Lehmann's bounds on two ¹A₁′ levels of H₇⁵⁺ (regular heptagon, R = 3 bohr)

Two electrons move in the continuum around fixed nuclei: H(1), H(2), H(3), H(4), H(5), H(6) and H(7) go round a regular heptagon of side R, where R = 3. In atomic units Ĥ = h₁ + h₂ + 1/r₁₂, with h = −∇²/2 − 1/r_H(1) − 1/r_H(2) − 1/r_H(3) − 1/r_H(4) − 1/r_H(5) − 1/r_H(6) − 1/r_H(7). Energies omit the nuclear repulsion, 7·1/3 + 7·1/5.406 + 7·1/6.741 ≈ 4.667. The point group is D7h, with H(1) at (3.46, 0, 0) and the others placed by symmetry. In the sector ¹A₁′ (totally symmetric), the levels are E₀ ≤ E₁ ≤ …, with each multiplet counted once. Enclose the lowest few together.

Energy bounds are rounded outwards (lower ones and ρ down, upper ones up), and certified gaps are rounded up. The height above E₀ and its percentage come from the printed bounds.

The states of h below −1.08 are counted by the eigenvalues above 1 of its Birman–Schwinger kernel. Expanding that in 1995 Sturmians, with a bound on the rest, shows that eigenvalue number 19 is at most 0.999, so there are only 18: 3×a₁′ + 2×e₁′ + e₂′ + 2×e₃′ + a₂″ + e₁″ + e₂″. Gaussian orbitals |i⟩ approximate those, and e₁′ + e₁″ + e₃′ more allow for correlation. Bounds on their residuals prove h ≥ Σ eᵢ|i⟩⟨i| − 1.08(1 − P), where P projects on all 24. These are the main ones used below, with their radius about the centre of charge and their e:

orbital | √⟨r²⟩ | e
1a₁′ | 3.20 | −2.0174
1e₁′ | 3.42 | −1.9345
1e₂′ | 3.61 | −1.7785
1e₃′ | 3.77 | −1.6022
2a₁′ | 2.9 | −1.5151
2e₁′ | 3.9 | −1.2340
3a₁′ | 4.4 | −1.1665

Without repulsion a configuration has its bare energy, the sum of its e. A state with an electron outside P is only known to lie above −2.0174 − 1.08 = −3.0974, a ceiling on every bound from these orbitals. Bazley's projection restores part of the repulsion: by Cauchy–Schwarz, 1/r₁₂ is at least the operator that is (Q r₁₂ Q)⁻¹ on a set Q of configurations and 0 elsewhere, so that replacement lowers every level.

Alone in Q, a configuration is lifted by 1/⟨r₁₂⟩, which is less than its true ⟨1/r₁₂⟩, while the others stay at their bare energies. The lowest few are:

sector | configuration | bare | ⟨r₁₂⟩ | bare + 1/⟨r₁₂⟩ | ⟨1/r₁₂⟩
¹A₁′ | (1a₁′)² | −2.0174 − 2.0174 = −4.0348 | 4.166 | −3.79 | 0.319
¹A₁′ | (1e₁′)² | −1.9345 − 1.9345 = −3.8690 | 4.254 | −3.63 | 0.376
¹A₁′ | (1e₂′)² | −1.7785 − 1.7785 = −3.5570 | 4.636 | −3.34 | 0.341
¹A₁′ | 1a₁′ 2a₁′ | −2.0174 − 1.5151 = −3.5325 | 3.886 | −3.28 | 0.352
¹A₁′ | (1e₃′)² | −1.6022 − 1.6022 = −3.2044 | 3.970 | −2.95 | 0.398
¹A₁′ | 1a₁′ 3a₁′ | −2.0174 − 1.1665 = −3.1839 | 5.091 | −2.99 | 0.240
¹A₁′ | 1e₁′ 2e₁′ | −1.9345 − 1.2340 = −3.1685 | 4.478 | −2.95 | 0.349

That projection supplies a ρ ≤ Eₙ. Take the lowest n Ritz functions ψ of K correlated Gaussians, with upper bounds λ and residuals r = (Ĥ − λ)ψ. If their matrix of (Ĥ − x)(Ĥ − ρ) has k negative eigenvalues, then at least k levels lie between x and ρ, so Eₙ₋ₖ > x. That is Lehmann's bound. Even with half its kinetic energy, h is certified to stay above −3.6. So with T the electrons' kinetic energy and any s > 0, Ĥ + c ≥ (T + s)/2 for c = 7.2 + s/2. Dividing the product by Ĥ + c gives a weighted bound, in which (ρ + c)μ takes the place of ‖r‖² when x is near λ, for a certified μ ≥ 2⟨r|(T + s)⁻¹|r⟩. For comparison, "one by one" estimates the gap from applying that to single functions from the top down, each taking as its ρ the better of the result for the level above and Bazley's bound on it.

¹A₁′ has 3·4/2 (a₁′⊗a₁′) + 3·4/2 (e₁′⊗e₁′) + 1·2/2 (e₂′⊗e₂′) + 3·4/2 (e₃′⊗e₃′) + 1·2/2 (a₂″⊗a₂″) + 2·3/2 (e₁″⊗e₁″) + 1·2/2 (e₂″⊗e₂″) = 24 configurations. With Q made from the lowest orbitals:

orbitals | size of Q | E₀ ≥ | E₁ ≥ | E₂ ≥
1 | 1 | −3.8690 | −3.7948 | −3.5570
3 | 2 | −3.8059 | −3.5570 | −3.5507
5 | 3 | −3.8059 | −3.5516 | −3.5325
7 | 4 | −3.8059 | −3.5509 | −3.5325
9 | 7 | −3.8020 | −3.5493 | −3.2841
18 | 16 | −3.8010 | −3.5445 | −3.2800
20 | 19 | −3.8010 | −3.5443 | −3.2798
24 | 24 | −3.8010 | −3.5438 | −3.2792

Take n = 2, ρ = −3.28, s = 2 and c = 8.2. In brackets is each Ritz value's gap to its weighted lower bound, with both rounded outwards:

K | λ₀ | λ₁ | seconds
2 | −3.713 (1.846) | −3.432 (1.242) | 0.4
4 | −3.762 (0.605) | −3.487 (0.592) | 0.7
8 | −3.780 (0.137) | −3.509 (0.343) | 1.8
16 | −3.785 (0.037) | −3.519 (0.099) | 5.0
32 | −3.7875 (0.0067) | −3.521 (0.020) | 16
64 | −3.78784 (0.00089) | −3.5214 (0.0028) | 67

At K = 64, the certified gaps compare with the estimates from the matrix's diagonal alone:

level | ‖r‖²/(ρ − λ) | unweighted gap | μ(ρ + c)/(ρ − λ) | weighted gap | one by one
E₀ | 0.0432/0.50784 ≈ 0.085 | 0.086 | 9.13×10⁻⁵·4.92/0.50784 ≈ 0.00088 | 0.00089 | 0.0016
E₁ | 0.0475/0.2414 ≈ 0.20 | 0.20 | 0.000131·4.92/0.2414 ≈ 0.0027 | 0.0028 | 0.0027

level | leading configurations (uncertified) | best enclosure | height above E₀
E₀ | (1a₁′)² 79%, (1e₁′)² 20% | [−3.78873, −3.78784] | —
E₁ | (1e₁′)² 61%, (1e₂′)² 21% | [−3.5242, −3.5214] | [0.26364, 0.26733] (±0.69%)